Lehmann's bounds on four ¹Σ⁺ levels of CHeH⁷⁺ (line with spacings R and 2R, R = 0.8 bohr)

Two electrons move in the continuum around fixed nuclei: H, C and He lie on a line in that order, with spacings R and 2R, where R = 0.8. In atomic units Ĥ = h₁ + h₂ + 1/r₁₂, with h = −∇²/2 − 1/r_H − 6/r_C − 2/r_He. Energies omit the nuclear repulsion, 6/0.8 + 12/1.6 + 2/2.4 ≈ 15.833. The point group is C∞v, of whose rotations about the z axis only multiples of 45° are used to sort the states. In the sector ¹Σ⁺ (totally symmetric), the levels are E₀ ≤ E₁ ≤ …, with each multiplet counted once. Enclose the lowest few together.

Energy bounds are rounded outwards (lower ones and ρ down, upper ones up), and certified gaps are rounded up. Heights above E₀ and their percentages come from the printed bounds.

The states of h below −3.28 are counted by the eigenvalues above 1 of its Birman–Schwinger kernel. Expanding that in 1518 Sturmians, with a bound on the rest, shows that eigenvalue number 15 is at most 0.961, so there are only 14: 6×σ + 3×π + δ. Gaussian orbitals |i⟩ approximate those, and 6×σ + 3×π + δ more, marked °, allow for correlation. Bounds on their residuals prove h ≥ Σ eᵢ|i⟩⟨i| − 3.28(1 − P), where P projects on all 28. These are the main ones used below, with their radius about the centre of charge, their mean inverse distance from each kind of centre (which shows where they sit) and their e:

orbital | √⟨r²⟩ | ⟨1/r_H⟩ | ⟨1/r_C⟩ | ⟨1/r_He⟩ | e
1σ | 0.395 | 1.26 | 6.00 | 0.62 | −20.506
2σ | 0.961 | 1.56 | 1.49 | 0.78 | −7.397
3σ | 1.09 | 1.09 | 1.46 | 0.92 | −6.970
4σ | 1.4 | 0.60 | 0.98 | 1.83 | −5.400
5σ | 1.6 | 0.92 | 0.85 | 0.59 | −3.828
6σ | 2.1 | 0.82 | 0.80 | 0.38 | −3.441
7σ° | 1.2 | 1.52 | 1.14 | 1.94 | −2.638

Without repulsion a configuration has its bare energy, the sum of its e. A state with an electron outside P is only known to lie above −20.506 − 3.28 = −23.786, a ceiling on every bound from these orbitals. Bazley's projection restores part of the repulsion: by Cauchy–Schwarz, 1/r₁₂ is at least the operator that is (Q r₁₂ Q)⁻¹ on a set Q of configurations and 0 elsewhere, so that replacement lowers every level.

Alone in Q, a configuration is lifted by 1/⟨r₁₂⟩, which is less than its true ⟨1/r₁₂⟩, while the others stay at their bare energies. The lowest few are:

sector | configuration | bare | ⟨r₁₂⟩ | bare + 1/⟨r₁₂⟩ | ⟨1/r₁₂⟩
¹Σ⁺ | (1σ)² | −20.506 − 20.506 = −41.012 | 0.3646 | −38.27 | 3.75
¹Σ⁺ | 1σ 2σ | −20.506 − 7.397 = −27.903 | 0.8589 | −26.74 | 1.55
¹Σ⁺ | 1σ 3σ | −20.506 − 6.970 = −27.476 | 1.056 | −26.53 | 1.35
¹Σ⁺ | 1σ 4σ | −20.506 − 5.400 = −25.906 | 1.453 | −25.22 | 0.965
¹Σ⁺ | 1σ 5σ | −20.506 − 3.828 = −24.334 | 1.522 | −23.68 | 0.862
¹Σ⁺ | 1σ 6σ | −20.506 − 3.441 = −23.947 | 1.854 | −23.41 | 0.776
¹Σ⁺ | 1σ 7σ° | −20.506 − 2.638 = −23.144 | 1.156 | −22.28 | 1.15

That projection supplies a ρ ≤ Eₙ. Take the lowest n Ritz functions ψ of K correlated Gaussians, with upper bounds λ and residuals r = (Ĥ − λ)ψ. If their matrix of (Ĥ − x)(Ĥ − ρ) has k negative eigenvalues, then at least k levels lie between x and ρ, so Eₙ₋ₖ > x. That is Lehmann's bound. Even with half its kinetic energy, h is certified to stay above −42. So with T the electrons' kinetic energy and any s > 0, Ĥ + c ≥ (T + s)/2 for c = 84 + s/2. Dividing the product by Ĥ + c gives a weighted bound, in which (ρ + c)μ takes the place of ‖r‖² when x is near λ, for a certified μ ≥ 2⟨r|(T + s)⁻¹|r⟩. For comparison, "one by one" estimates the gap from applying that to single functions from the top down, each taking as its ρ the better of the result for the level above and Bazley's bound on it.

¹Σ⁺ has 12·13/2 (σ⊗σ) + 6·7/2 (π⊗π) + 2·3/2 (δ⊗δ) = 102 configurations. With Q made from the lowest orbitals:

orbitals | size of Q | E₀ ≥ | E₁ ≥ | E₂ ≥ | E₃ ≥ | E₄ ≥
1 | 1 | −38.270 | −27.903 | −27.476 | −25.906 | −24.334
2 | 3 | −38.265 | −27.476 | −26.738 | −25.906 | −24.334
3 | 6 | −38.192 | −26.768 | −26.434 | −25.906 | −24.334
5 | 7 | −38.186 | −26.768 | −26.428 | −25.906 | −24.334
8 | 13 | −38.163 | −26.728 | −26.421 | −25.109 | −24.334
14 | 28 | −38.141 | −26.698 | −26.376 | −25.108 | ceiling
21 | 61 | −38.087 | −26.657 | −26.351 | −25.029 | ceiling
28 | 102 | −37.692 | −26.609 | −26.206 | −24.954 | ceiling

Take n = 4, ρ = −23.786, s = 20 and c = 94. In brackets is each Ritz value's gap to its weighted lower bound, with both rounded outwards:

K | λ₀ | λ₁ | λ₂ | λ₃ | seconds
8 | −36.730 (44.906) | −25.791 (33.735) | −25.263 (27.226) | −24.077 (19.271) | 0.1
16 | −37.263 (9.694) | −26.356 (12.948) | −25.934 (10.035) | −24.649 (10.210) | 0.2
32 | −37.391 (0.274) | −26.534 (5.720) | −26.108 (2.685) | −24.845 (3.031) | 0.5
64 | −37.407 (0.031) | −26.571 (0.306) | −26.143 (0.361) | −24.900 (0.776) | 1.4
128 | −37.4099 (0.0031) | −26.576 (0.031) | −26.148 (0.031) | −24.907 (0.094) | 5.3
256 | −37.41018 (0.00041) | −26.5768 (0.0044) | −26.1491 (0.0041) | −24.908 (0.015) | 21

At K = 256, the certified gaps compare with the estimates from the matrix's diagonal alone:

level | ‖r‖²/(ρ − λ) | unweighted gap | μ(ρ + c)/(ρ − λ) | weighted gap | one by one
E₀ | 15.4/13.62418 ≈ 1.1 | 1.3 | 7.71×10⁻⁵·70.214/13.62418 ≈ 0.00040 | 0.00041 | 0.00048
E₁ | 11.4/2.7908 ≈ 4.1 | 11 | 0.000172·70.214/2.7908 ≈ 0.0043 | 0.0044 | 0.028
E₂ | 11.1/2.3631 ≈ 4.7 | 4.9 | 0.000135·70.214/2.3631 ≈ 0.0040 | 0.0041 | 0.0076
E₃ | 13.4/1.122 ≈ 12 | 5.6 | 0.000235·70.214/1.122 ≈ 0.015 | 0.015 | 0.015

level | leading configurations (uncertified) | best enclosure | height above E₀
E₀ | (1σ)² 99% | [−37.41059, −37.41018] | —
E₁ | 1σ 2σ 74%, 1σ 3σ 19% | [−26.5812, −26.5768] | [10.82898, 10.83379] (±0.022%)
E₂ | 1σ 3σ 75%, 1σ 2σ 21% | [−26.1532, −26.1491] | [11.25698, 11.26149] (±0.020%)
E₃ | 1σ 4σ 92% | [−24.923, −24.908] | [12.48718, 12.50259] (±0.062%)